Free energy of the three-species Widom–Rowlinson gas on the square lattice with second neighbours

The infinite square lattice with second neighbours has a site at each integer (x,y). Sites that differ by (1,0) or (0,1) share a bond of type 1, and those that differ by (1,−1) or (1,1) share a bond of type 2. Each site is empty (0, with n = 0) or holds a particle a, b or c (n = 1). cᵢⱼ is 1 for two particles of different species and otherwise 0. The Boltzmann weight has a factor (1 − cᵢⱼ) for each bond of type 1, 3^cᵢⱼ for each bond of type 2 and (2/3)^nᵢ for each site. Bound κ = lim Z^(1/N), where Z sums these weights on a rectangle of N sites with free boundaries. The free energy per site is −kT ln κ.

Bounds are rounded outwards (lower ones down, upper ones up). Gaps and percentages come from the printed numbers.

Let λₙ and μₙ be the growth factors of Z per row on an open strip and on a cylinder, with rows of n sites. Building Z column by column instead uses a matrix S that is symmetric, because the weights are mirror symmetric. Rayleigh's principle for S, with half of a strip as trial vector, gives κ^(n−m) ≥ λₙ/λₘ for odd m < n, and tr Sⁿ gives κⁿ ≤ μₙ for even n (Calkin–Wilf).

Each growth factor is the top eigenvalue of a transfer matrix T. Rows equivalent under spatial symmetry, exchanging b with c or exchanging a with b form one class. Entry (i, j) sums the weights of all rows of class j that can follow one of class i. Rows that are forbidden, or that nothing can follow, are left out.

Strip of 1, on 0, a: 3T = [3 6; 3 2], so λ₁ = (5 + √73)/6 ≈ 2.2573.
Strip of 2, on 00, 0a, aa: 9T = [9 36 12; 9 48 4; 9 12 4] has the characteristic factor x² − 52x − 288, so λ₂ = (26 + 2√241)/9 ≈ 6.3387.
Cylinder of 2, joined both ways round, on 00, 0a, aa: 9T = [9 36 12; 9 120 4; 9 12 4] has the characteristic factor x³ − 133x² + 1116x + 7776, so μ₂ ≈ 13.717.
Strip of 3, on 000, 00a, 0a0, 0aa, a0a, a0b, aaa: 27T = [27 108 54 72 36 72 24; 27 72 126 96 12 24 8; 27 252 18 24 228 360 8; 27 144 18 24 12 72 8; 27 36 342 24 12 0 8; 27 36 270 72 0 12 0; 27 36 18 24 12 0 8] maps (14, 15, 36, 10, 26, 22, 4) to (7278, 7826, 18926, 5354, 13814, 11622, 2150), so 7278/14 ≤ 27λ₃ ≤ 2150/4. Numerically, λ₃ ≈ 19.510.
Cylinder of 3, on 000, 00a, 0aa, aaa: 27T = [27 162 108 24; 27 270 252 8; 27 378 36 8; 27 54 36 8] maps (11, 20, 17, 4) to (5469, 10013, 8501, 2021), so 5469/11 ≤ 27μ₃ ≤ 2021/4. Numerically, μ₃ ≈ 18.532.
Cylinder of 4, on 0000, 000a, 00aa, 0a0a, 0a0b, 0aaa, aaaa: 81T = [81 648 432 216 432 288 48; 81 972 576 720 1152 528 16; 81 864 792 72 432 96 16; 81 2160 144 5904 7128 96 16; 81 1728 432 3564 4572 432 0; 81 1188 144 72 648 96 16; 81 216 144 72 0 96 16], so μ₄ ≈ 132.63.

Each eigenvalue lies between a Rayleigh quotient and the largest ratio (Tv)ᵢ/vᵢ of a positive vector (Collatz–Wielandt), and what follows uses those enclosures unrounded, or the exact values. The table takes the best m, and gives the least gap so far in ln κ over the estimated entropy, Δ ≈ 0.48 per site. The time at n = 5 includes finding μ₅.
n | m | κ ≥ | κ ≤ | gap/Δ | time
2 | 1 | 2.8080 | 3.7036 | 58% | <0.01 s
3 | 1 | 2.9398 | – | 48% | <0.01 s
4 | 3 | 3.2118 | 3.3937 | 11% | <0.01 s
5 | 3 | 3.2472 | – | 9.2% | 0.02 s
6 | 5 | 3.3197 | 3.3620 | 2.6% | 0.07 s
7 | 5 | 3.3289 | – | 2.1% | 0.07 s
8 | 7 | 3.3469 | 3.3565 | 0.60% | 2 s
9 | 7 | 3.3490 | – | 0.47% | 2 s

Parity matters here: μ₃^(1/3) = 2.646 is below κ.

Altogether 3.3490 ≤ κ ≤ 3.3565, so 1.2086 ≤ ln κ ≤ 1.2109. Averaging each interaction independently, like Pauling, gives κ ≈ 3 × (19/27)² × 1849/729 = 3.7680, whose logarithm lies 24% of Δ above the upper bound.